Conditions for an energy difference from 2-RDM bounds: 6 electrons in 8 orbitals of beryllium difluoride with its Be–F3 bond stretched to 3.45 Å

Beryllium difluoride (BeF₂, SMILES F[Be]F, with its heavy atoms numbered from the left), with its Be–F3 bond stretched from 1.37 to 3.45 Å. It lies along z. We keep 6 electrons in 8 localized RHF/6-31G* orbitals, and freeze the other 16. Filled in the mean field: 1 = px(F3), 2 = py(F3), 3 = σ(Be–F3). Empty: 4 = σ*(Be–F3), 5 = px(Be), 6 = py(Be), 7 = outer py(F3), 8 = outer px(F3). Outer orbitals lie beyond the valence shells.

H = Σ h_pq E_pq + ½ Σ (pq|rs)(E_pq E_rs − δ_qr E_ps), where E_pq = a_p†a_q + b_p†b_q, and a and b annihilate up and down electrons. Our bounds are for this finite model, defined by these rounded integrals, with h_pq = h_qp, (pq|rs) = (qp|rs) = (rs|pq) and all others zero. Repulsion integrals under 4 were replaced by their mean field. All energies are in millihartree.
h11 = −4173, h22 = −4173, h33 = −3633, h44 = −1806, h55 = −883, h66 = −883, h77 = −2174, h88 = −2174, h15 = 67, h18 = 981, h26 = 67, h27 = 981, h34 = 1095, h58 = −54, h67 = −54
(11|11) = 885, (11|22) = 798, (11|33) = 676, (11|44) = 304, (11|55) = 147, (11|66) = 147, (11|77) = 688, (11|88) = 751, (22|22) = 885, (22|33) = 676, (22|44) = 304, (22|55) = 147, (22|66) = 147, (22|77) = 751, (22|88) = 688, (33|33) = 649, (33|44) = 332, (33|55) = 181, (33|66) = 181, (33|77) = 589, (33|88) = 589, (44|44) = 382, (44|55) = 309, (44|66) = 309, (44|77) = 282, (44|88) = 282, (55|55) = 365, (55|66) = 328, (55|77) = 147, (55|88) = 147, (66|66) = 365, (66|77) = 147, (66|88) = 147, (77|77) = 680, (77|88) = 618, (88|88) = 680
(12|12) = 44, (13|13) = 36, (14|14) = 9, (17|17) = 20, (18|18) = 184, (23|23) = 36, (24|24) = 9, (27|27) = 184, (28|28) = 20, (34|34) = 131, (35|35) = 8, (36|36) = 8, (37|37) = 16, (38|38) = 16, (45|45) = 45, (46|46) = 45, (47|47) = 4, (48|48) = 4, (56|56) = 18, (78|78) = 31
(11|15) = −17, (11|18) = −241, (11|26) = −15, (11|27) = −215, (11|34) = −233, (11|58) = 12, (11|67) = 11, (22|15) = −15, (22|18) = −215, (22|26) = −17, (22|27) = −241, (22|34) = −233, (22|58) = 11, (22|67) = 12, (33|15) = −11, (33|18) = −166, (33|26) = −11, (33|27) = −166, (33|34) = −197, (33|58) = 8, (33|67) = 8, (44|18) = −45, (44|27) = −45, (44|34) = 18, (55|34) = 67, (55|58) = −9, (55|67) = −7, (66|34) = 67, (66|58) = −7, (66|67) = −9, (77|15) = −12, (77|18) = −174, (77|26) = −13, (77|27) = −188, (77|34) = −191, (77|58) = 9, (77|67) = 10, (88|15) = −13, (88|18) = −188, (88|26) = −12, (88|27) = −174, (88|34) = −191, (88|58) = 10, (88|67) = 9
(12|17) = −13, (12|28) = −13, (12|78) = 31, (13|14) = −17, (13|38) = −9, (13|48) = 7, (14|38) = 5, (15|18) = 7, (15|27) = 6, (15|34) = 6, (17|28) = 20, (17|78) = −7, (18|26) = 6, (18|27) = 144, (18|34) = 84, (18|58) = −5, (18|67) = −4, (23|24) = −17, (23|37) = −9, (23|47) = 7, (24|37) = 5, (26|27) = 7, (26|34) = 6, (27|34) = 84, (27|58) = −4, (27|67) = −5, (28|78) = −7, (34|58) = −6, (34|67) = −6, (35|45) = 19, (36|46) = 19, (37|47) = −7, (38|48) = −7

Let Δ be the energy of the lowest triplet with 6 electrons less that of the lowest singlet with 6, which is a spin gap within these orbitals. The difference of two lower bounds only estimates Δ. A rigorous window takes each lower bound against the other state's upper bound, so its width is the sum of the two gaps. Which conditions narrow it? The variational 2-RDM (two-electron reduced density matrix) lower bound, or bootstrap, is a semidefinite program. Its unknowns are the one- and two-body moments (expectation values), and it minimizes ⟨H⟩ under conditions that the true state meets. The moments that it finds, the minimizer, need not be those of any state. They can be taken real, and averaged over spin rotations and the changes of orbitals' signs that leave H unchanged. For an open shell, averaging over rotations makes the program smaller but the bound weaker. We start with the sum rules ⟨N⟩ = 6, ⟨E_pq N⟩ = 6⟨E_pq⟩ and ⟨S²⟩ = 0 for the singlet, or ⟨N⟩ = 6, ⟨E_pq N⟩ = 6⟨E_pq⟩ and ⟨S²⟩ = 2 for the triplet, and with ⟨O†O⟩ ≥ 0 for every O that removes two electrons (the P condition), adds two (Q) or moves one (G). At each step we try further conditions, going on to larger ones, up to a limit, if none gains much. We shortlist them by their results, and from that list keep for both states the cheapest that narrows the window at least two thirds as much as the best. Where a cost differs between the states we give the larger.

For orbital 1, say, α1 = a1†a1, β1 = b1†b1, α1′ = 1 − α1, n1 = E11, m1 = 2 − n1, q1 = n1 − 1, S1 is its spin, and z1, s1 and d1 project on zero, single and double occupation. Numbers are computed in floating point unless they are called proved. Proved bounds are rounded outwards. Unproved energies and gains can be off by 1 in their last digit, as we round them so that they add up. Working uses the printed numbers, an expectation value given without working uses the unrounded moments, and a 0 may be a small number rounded.

The upper bounds come from trial states. Their main configurations are given as the number of electrons in each orbital, with their weights rounded down.
With 6 electrons, the lowest singlet eigenvector is at −13298.786, with 22200000 60.2%, 22110000 21.9%, 22020000 15.8%, 21110010 0.33%, 12110001 0.33%, 11200011 0.24%.
With 6 electrons, the lowest triplet eigenvector is at −13284.427, with 22110000 98.1%, 21110010 0.48%, 12110001 0.48%, 11110011 0.38%, 20110020 0.22%, 02110002 0.22%.
They put Δ at 14.359.

Step 1. P, Q and G leave gaps of 2.987 and 2.793. So the difference of the two lower bounds has an error of +0.194, and the window on Δ has width 5.780.

We look at the singlet. We show a few of the moments, rounded, in units of 10⁻⁵. We mostly pick ones that differ a lot from the trial state's, or that a test below depends on.
moment | meaning | trial state | minimizer
d7 | outer py(F3) doubly occupied | 244 | 336
m2n7 | holes in py(F3) times electrons in outer py(F3) | 1870 | 2171
S1·S4 | spin correlation of px(F3) and σ*(Be–F3) | 45 | −315
S2·S4 | spin correlation of py(F3) and σ*(Be–F3) | 45 | −315
E72² | a pair from py(F3) to outer py(F3) | −9599 | −10639
E81² | a pair from px(F3) to outer px(F3) | −9599 | −10639
E21E87 | electrons from px(F3) to py(F3) and from outer py(F3) to outer px(F3) | −1304 | −1541
Against the trial state, the minimizer changes the terms of H that move no electrons by +2.37. Among the others, it saves most on moving a pair from px(F3) to outer px(F3) (−1.91), then a pair from py(F3) to outer py(F3) (−1.91), then two electrons from px(F3) and σ(Be–F3) to σ*(Be–F3) and outer px(F3) (−1.42).

To find the numbered tests, we scan thousands of simple inequalities at the minimizer, and pick a few that it breaks, favouring short ones with a large estimated gain.

Erdahl's T2 condition is ⟨O†O + OO†⟩ ≥ 0 for any sum O of products of a creator followed by two annihilators. The three-body terms cancel.
(1) This tests the amplitude for moving two electrons from px(F3) and outer py(F3) to py(F3) and outer px(F3) with the T2 operators u = b7†a1a7, v = b7†a2a8 and w = b8†a1a8, writing (u,v) for ⟨u†v + vu†⟩.
(u,u) = ⟨α1α7β7′ + α1′α7′β7⟩ = ⟨½ n7 − d7 + ⅔ S1·S7⟩ = ½(1505) − 336 + ⅔(45) = 446.5
(v,v) = ⟨α2β7′α8 + α2′β7α8′⟩ = ⟨½ n8 + ¼ m2n7 − ¼ m2n8 − ¼ n7n8 + ⅓ S2·S7 + ⅓ S2·S8 + ⅓ S7·S8⟩ = ½(1505) + ¼(2171) − ¼(496) − ¼(562) + ⅓(−630) + ⅓(45) + ⅓(−58) ≈ 816
(w,w) = ⟨α1α8β8′ + α1′α8′β8⟩ = ⟨½ n8 − d8 + ⅔ S1·S8⟩ = ½(1505) − 336 + ⅔(−630) = −3.5, which is already impossible
(u,v) = ⟨a2†a8†a7a1⟩ = ⟨⅙ E21E87 − ⅙ E81E27⟩ = ⅙(−1541) − ⅙(2321) ≈ −644
(u,w) = ⟨−a7†b8†b7a8⟩ = ⟨⅔ S7·S8⟩ = ⅔(−58) ≈ −39
(v,w) = ⟨−a2†b8†b7a1⟩ = ⟨−⅓ E21E87 − ⅙ E81E27⟩ = −⅓(−1541) − ⅙(2321) ≈ 127
For O = u + v − w, (O,O) = 446.5 + 816 + (−3.5) + 2(−644) − 2(−39) − 2(127) = −205, which is impossible. The trial state gives 22.3.

T1 is like T2, but for products of three annihilators.
(2) This tests the amplitude for moving two electrons from px(F3) and outer py(F3) to py(F3) and outer px(F3) with the T1 operators u = a1b2a7 and v = a2b2a8.
(u,u) = ⟨α1β2α7 + α1′β2′α7′⟩ = ⟨½ n7 + ¼ m1m2 − ¼ m1n7 − ¼ m2n7 − ⅓ S1·S2 + ⅓ S1·S7 − ⅓ S2·S7⟩ = ½(1505) + ¼(460) − ¼(496) − ¼(2171) − ⅓(−86) + ⅓(45) − ⅓(−630) ≈ 454
(v,v) = ⟨α2β2α8 + α2′β2′α8′⟩ = ⟨½ n8 + z2 − ½ m2n8⟩ = ½(1505) + 320 − ½(496) = 824.5
(u,v) = ⟨a2†a8†a7a1⟩ = ⟨⅙ E21E87 − ⅙ E81E27⟩ = ⅙(−1541) − ⅙(2321) ≈ −644
For O = 4u + 3v, (O,O) = 16(454) + 9(824.5) + 24(−644) = −771.5, which is impossible. The trial state gives 347.

We look at the triplet. The unit is now 10⁻⁴.
moment | meaning | trial state | minimizer
q3 | excess electrons in σ(Be–F3) | 0 | 365
s3 | σ(Be–F3) singly occupied | 9999 | 9602
m1n8 | holes in px(F3) times electrons in outer px(F3) | 184 | 217
m2n8 | holes in py(F3) times electrons in outer px(F3) | 46 | 52
E43 | an electron from σ(Be–F3) to σ*(Be–F3) | 0 | −105
Against the trial state, the minimizer changes the terms of H that move no electrons by +10.37. Among the others, it saves most on moving an electron from σ(Be–F3) to σ*(Be–F3) (−7.00), then a pair from px(F3) to outer px(F3) (−2.43), then a pair from py(F3) to outer py(F3) (−2.43).

(3) An odd number of electrons in px(F3), py(F3) and outer px(F3) leaves a net spin. With Y = m1 + m2 − n8 − 1 and T = S1 + S2 + S8, Y + 2Tz is odd, so its square is at least 1, and averaging over rotations gives 3Y² + 4T² ≥ 3.
⟨Y²⟩ = ⟨1 − m1 − m2 + 3 n8 + 2 z1 + 2 z2 + 2 d8 + 2 m1m2 − 2 m1n8 − 2 m2n8⟩ = 10000 − 325 − 325 + 3(149) + 2(33) + 2(33) + 2(37) + 2(42) − 2(217) − 2(52) = 9549
⟨T²⟩ = ⟨¾ s1 + ¾ s2 + ¾ s8 + 2 S1·S2 + 2 S1·S8 + 2 S2·S8⟩ = ¾(260) + ¾(260) + ¾(76) + 2(−9) + 2(−60) + 2(3) = 315
⟨3Y² + 4T² − 3⟩ = 3(9549) + 4(315) − 30000 = −93, which is impossible. The trial state gives 7.5.

T2′ extends T2 by letting each of its two squares add its own single annihilators, on any of the same orbitals, to O. Braces limit O to some orbitals. Three sets in braces give the orbitals for each of O's three factors. Doublet or quartet limits O to that spin. We can ask that a few orbitals have a positive reduced density matrix, with only the electron numbers and spins that the other orbitals can complete. Its higher moments are new unknowns, shared with any other condition on those orbitals.
A condition's cost is its number of Lagrange multipliers: one for an equation or inequality, and r(r + 1)/2 for each spin block with r rows, which makes 6304 for P, Q and G. Its gain is the rise in the bound when we add it and solve again.
To search for good orbitals for a type of condition, we estimate the gains of many choices for one state, solve with up to three of the most promising, and list the best for that state. Other candidates may just take the orbitals of a numbered test. In all we solve with 13 conditions, and list 10.
condition | cost | singlet's gain | triplet's gain | error | width
(1) with any coefficients | 6 | 0.161 | 0.215 | +0.248 | 5.404
(3) for every choice of orbitals | 56 | 0.010 | 0.042 | +0.226 | 5.728
density matrix of {1,2,8} | 105 | 0.136 | 0.205 | +0.263 | 5.439
T2 on {7,8}†{1,2}{7,8} | 172 | 0.473 | 0.583 | +0.304 | 4.724
T1 on {1,2,7,8} | 220 | 0.220 | 0.339 | +0.313 | 5.221
T2′ on {7,8}†{1,2}{1,7,8} | 520 | 0.558 | 0.844 | +0.480 | 4.378
T2′ on {1,7,8} | 606 | 0.040 | 0.144 | +0.298 | 5.596
quartet T1 on {1,2,3,4,5,7,8} | 630 | 0.010 | 0.046 | +0.230 | 5.724
T1 on {1,2,3,7,8} | 875 | 0.304 | 0.475 | +0.365 | 5.001
T1 on {1,7,8}{1,2,3,4}{1,2,7,8} | 1312 | 0.975 | 1.092 | +0.311 | 3.713
We keep T2′ on {7,8}†{1,2}{1,7,8}, and the gaps become 2.429 and 1.949. The window is narrower, but the two errors cancel less well than before.

Step 2. The singlet has the larger gap.
moment | meaning | trial state | minimizer
m1 | holes in px(F3) | 144 | 181
m1n8 | holes in px(F3) times electrons in outer px(F3) | 187 | 212
m2n7 | holes in py(F3) times electrons in outer py(F3) | 187 | 214
S2·S3 | spin correlation of py(F3) and σ(Be–F3) | −6 | −20
E41E83 | electrons from px(F3) to σ*(Be–F3) and from σ(Be–F3) to outer px(F3) | 183 | −26

The negative eigenvalues of the whole T1 matrix, over spin orbitals, add up to −154 in those units, with most weight on products of the orbitals 344 (17%), 237 (9%), 227 (9%) and 138 (8%). Those of T2 add up to −725, led by 3†34 (8%), 4†27 (5%), 7†27 (5%) and 8†18 (4%).

(4) X = m1 − n8, or 2 less the electrons in px(F3) and outer px(F3), takes integer values, so X² ≥ X.
⟨X⟩ = ⟨m1 − n8⟩ = 181 − 150 = 31
⟨X²⟩ = ⟨m1 + n8 + 2 z1 + 2 d8 − 2 m1n8⟩ = 181 + 150 + 2(29) + 2(27) − 2(212) = 19
⟨½X(X − 1)⟩ = ½(19) − ½(31) = −6, which is impossible. The trial state gives 1.8.

(5) This tests the amplitude for moving a pair from py(F3) to σ(Be–F3) with the T1 operators u = a2b2a7 and v = a3b3a7.
(u,u) = ⟨α2β2α7 + α2′β2′α7′⟩ = ⟨½ n7 + z2 − ½ m2n7⟩ = ½(150) + 29 − ½(214) = −3, which is already impossible
(v,v) = ⟨α3β3α7 + α3′β3′α7′⟩ = ⟨½ n7 + z3 − ½ m3n7⟩ = ½(150) + 1577 − ½(82) = 1611
(u,v) = ⟨a3†b3†b2a2⟩ = ⟨½ E32²⟩ = ½(126) = 63
For O = 20u − v, (O,O) = 400(−3) + 1611 − 40(63) = −2109, which is impossible. The trial state gives 1213.

We solve with 18 conditions, and list 10.
condition | cost | singlet's gain | triplet's gain | error | width
(4) for every choice of orbitals | 28 | 0.086 | 0.084 | +0.478 | 4.208
quartet T2 on {2,3,4,7} | 300 | 0.086 | 0.000 | +0.394 | 4.292
(5) for every choice of orbitals | 336 | 0.047 | 0.051 | +0.484 | 4.280
T2′ on {2,3,4} | 606 | 0.017 | 0.010 | +0.473 | 4.351
quartet T2 on {1,2,3,7,8} | 1275 | 0.161 | 0.036 | +0.355 | 4.181
T1 on {1,2,4}{1,3,7}{1,2,7,8} | 1299 | 0.415 | 0.452 | +0.517 | 3.511
T2′ on {3,4}†{1,7}{2,5,6,8} | 1312 | 0.102 | 0.097 | +0.475 | 4.179
T1 on {1,2,3,5,7,8} | 2695 | 0.213 | 0.224 | +0.491 | 3.941
T2′ on {4,7,8}†{1,7,8}{1,2,3,7} | 3006 | 0.240 | 0.125 | +0.365 | 4.013
T1 on {1,2,4,5}{1,2,7,8}{1,2,3,7,8} | 3516 | 0.608 | 0.544 | +0.416 | 3.226
We keep T1 on {1,2,4}{1,3,7}{1,2,7,8}, and the gaps become 2.014 and 1.497.

Step 3. The singlet has the larger gap. The unit is now 10⁻⁵.
moment | meaning | trial state | minimizer
d4 | σ*(Be–F3) doubly occupied | 16155 | 15896
m1 | holes in px(F3) | 1444 | 1717
m3 | holes in σ(Be–F3) | 55126 | 54528
m3n4 | holes in σ(Be–F3) times electrons in σ*(Be–F3) | 87424 | 86330
E41E83 | electrons from px(F3) to σ*(Be–F3) and from σ(Be–F3) to outer px(F3) | 1828 | 670

(6) This tests the amplitude for moving an electron from σ(Be–F3) to σ*(Be–F3) with the T1 operators u = a3a4b4, v = a3b3a4 and w = b2a4a7.
(u,u) = ⟨α3α4β4 + α3′α4′β4′⟩ = ⟨½ m3 + d4 − ½ m3n4⟩ = −5, which is already impossible
(v,v) = ⟨α3β3α4 + α3′β3′α4′⟩ = ⟨½ n4 + z3 − ½ m3n4⟩ = 105
(w,w) = ⟨β2α4α7 + β2′α4′α7′⟩ = ⟨½ m2 − ¼ m2n4 − ¼ m2n7 + ¼ n4n7 − ⅓ S2·S4 − ⅓ S2·S7 + ⅓ S4·S7⟩ = 438
(u,v) = ⟨b4†b3α3′ − b4†b3α4⟩ = ⟨−½ E43n4 + ½ E43m3⟩ = 51
(u,w) = ⟨−a7†b2†b4a3⟩ = ⟨−⅙ E23E74 − ⅓ E73E24⟩ = 52
(v,w) = ⟨a7†b2†b3a3⟩ = ⟨½ E23E73⟩ = −47
For O = 9u − 4v − w, (O,O) = 81(−5) + 16(105) + 438 − 72(51) − 18(52) + 8(−47) = −3271, which is impossible. The trial state gives 657.

(7) X = n4 + n5 + n6 − m3, the electrons in σ(Be–F3), σ*(Be–F3), px(Be) and py(Be) less 2, takes integer values, so X² ≥ X.
⟨X⟩ = ⟨n4 + n5 + n6 − m3⟩ = 54833 + 53 + 52 − 54528 = 410
⟨X²⟩ = ⟨m3 + n4 + n5 + n6 + 2 z3 + 2 d4 + 2 d5 + 2 d6 − 2 m3n4 − 2 m3n5 − 2 m3n6 + 2 n4n5 + 2 n4n6 + 2 n5n6⟩ = 54528 + 54833 + 53 + 52 + 2(15853) + 2(15896) + 2(1) + 2(1) − 2(86330) − 2(53) − 2(53) + 2(50) + 2(50) + 2(1) = 298
⟨½X(X − 1)⟩ = ½(298) − ½(410) = −56, which is impossible. The trial state gives 7.5.

We solve with 19 conditions, and list 11. From a long list like this one we also drop some at random, but never the best of all for that state.
condition | cost | singlet's gain | triplet's gain | error | width
(7) alone | 1 | 0.053 | 0.025 | +0.489 | 3.433
T2′ on {1,2,3} | 606 | 0.000 | 0.000 | +0.517 | 3.511
density matrix of {3,4,5,6} | 902 | 0.056 | 0.028 | +0.489 | 3.427
density matrix of {2,3,4,7} | 902 | 0.288 | 0.358 | +0.587 | 2.865
quartet T2 on {2,3,4,6,7} | 1275 | 0.061 | 0.000 | +0.456 | 3.450
quartet T2 on {1,2,5,7,8} | 1275 | 0.015 | 0.065 | +0.567 | 3.431
T1 on {3,4}{1,2,4,7,8}{1,2,3,5,7,8} | 2740 | 0.268 | 0.271 | +0.520 | 2.972
T1 on {3,4}{1,2,3,4,7,8}{1,2,4,5,7,8} | 2810 | 0.276 | 0.271 | +0.512 | 2.964
T2′ on {1,2,7,8} | 2928 | 0.072 | 0.096 | +0.541 | 3.343
T1 on {1,2,3,4,5,7,8} | 6958 | 0.348 | 0.318 | +0.487 | 2.845
T2 on {1,2,3,4,7,8}†{3,4,8}{1,2,4,8} | 8745 | 0.129 | 0.067 | +0.455 | 3.315
We keep the density matrix of {2,3,4,7}, and the gaps become 1.726 and 1.139. The window is narrower, but the two errors cancel less well than before.

Step 4. The singlet has the larger gap. The unit is now 10⁻⁴.
moment | meaning | trial state | minimizer
m1 | holes in px(F3) | 144 | 172
m3n4 | holes in σ(Be–F3) times electrons in σ*(Be–F3) | 8742 | 8637
m3n8 | holes in σ(Be–F3) times electrons in outer px(F3) | 97 | 59
E71E82 | electrons from px(F3) to outer py(F3) and from py(F3) to outer px(F3) | 407 | 373
E81E43 | electrons from px(F3) to outer px(F3) and from σ(Be–F3) to σ*(Be–F3) | −677 | −781

We solve with 8 conditions, and list 5.
condition | cost | singlet's gain | triplet's gain | error | width
quartet T1 | 1596 | 0.007 | 0.006 | +0.586 | 2.852
T1 on {3,4}{1,2,6,8}{1,5,7,8} | 1947 | 0.154 | 0.172 | +0.605 | 2.539
T2′ on {1,3,4,8} | 2928 | 0.080 | 0.264 | +0.771 | 2.521
quartet T2 on {1,2,3,4,7,8} | 4095 | 0.188 | 0.109 | +0.508 | 2.568
T2′ on {3,4,7,8}†{1,7,8}{1,2,3,4,7} | 7962 | 0.588 | 0.599 | +0.598 | 1.678
We keep T2′ on {3,4,7,8}†{1,7,8}{1,2,3,4,7}, and the gaps become 1.138 and 0.540.

Step 5. The singlet has the larger gap.
moment | meaning | trial state | minimizer
m3 | holes in σ(Be–F3) | 5513 | 5423
n4 | electrons in σ*(Be–F3) | 5514 | 5440
m3n4 | holes in σ(Be–F3) times electrons in σ*(Be–F3) | 8742 | 8605
E71E82 | electrons from px(F3) to outer py(F3) and from py(F3) to outer px(F3) | 407 | 386
E81E43 | electrons from px(F3) to outer px(F3) and from σ(Be–F3) to σ*(Be–F3) | −677 | −763

We solve with 9 conditions, and list 5.
condition | cost | singlet's gain | triplet's gain | error | width
quartet T2 on {1,3,4,5,8} | 1275 | 0.029 | 0.000 | +0.569 | 1.649
T2′ on {1,3,4,8} | 2928 | 0.009 | 0.002 | +0.591 | 1.667
T1 on {1,2,3,4,5,7,8} | 6958 | 0.151 | 0.108 | +0.555 | 1.419
T2′ on {1,3,4,5,8}†{4,5,8}{1,3,4,5} | 7140 | 0.020 | 0.003 | +0.581 | 1.655
T2′ on {1,3,4,7,8}†{2,7,8}{1,2,4,7,8} | 7938 | 0.151 | 0.048 | +0.495 | 1.479
We keep T1 on {1,2,3,4,5,7,8}, and the gaps become 0.987 and 0.432.

In one more step we find no promising test that differs much from the earlier ones. We solve with 7 conditions, but the one that we would keep narrows the window by only 2%. We stop without it.

For comparison, P, Q and G would leave 1.726 and 1.314 with all of T1 at a cost of 15792, or 0.147 and 0.505 with all of T2′ at a cost of 164856.

For the member of the multiplet with Sz = S, which S₊ annihilates, instead of the average over rotations, P, Q and G alone would cost 18200 and leave an energy gap of 0.843 for the triplet.

For the conditions that we kept, the Lagrange multipliers write H as a constant plus terms with nonnegative expectation values (a sum-of-squares certificate, too long to print). Rounding them and the trial states, checking in exact arithmetic and rounding the result outwards proves −13299.774 ≤ E(singlet) ≤ −13298.785 and −13284.859 ≤ E(triplet) ≤ −13284.426.
So 13.926 ≤ Δ ≤ 15.348.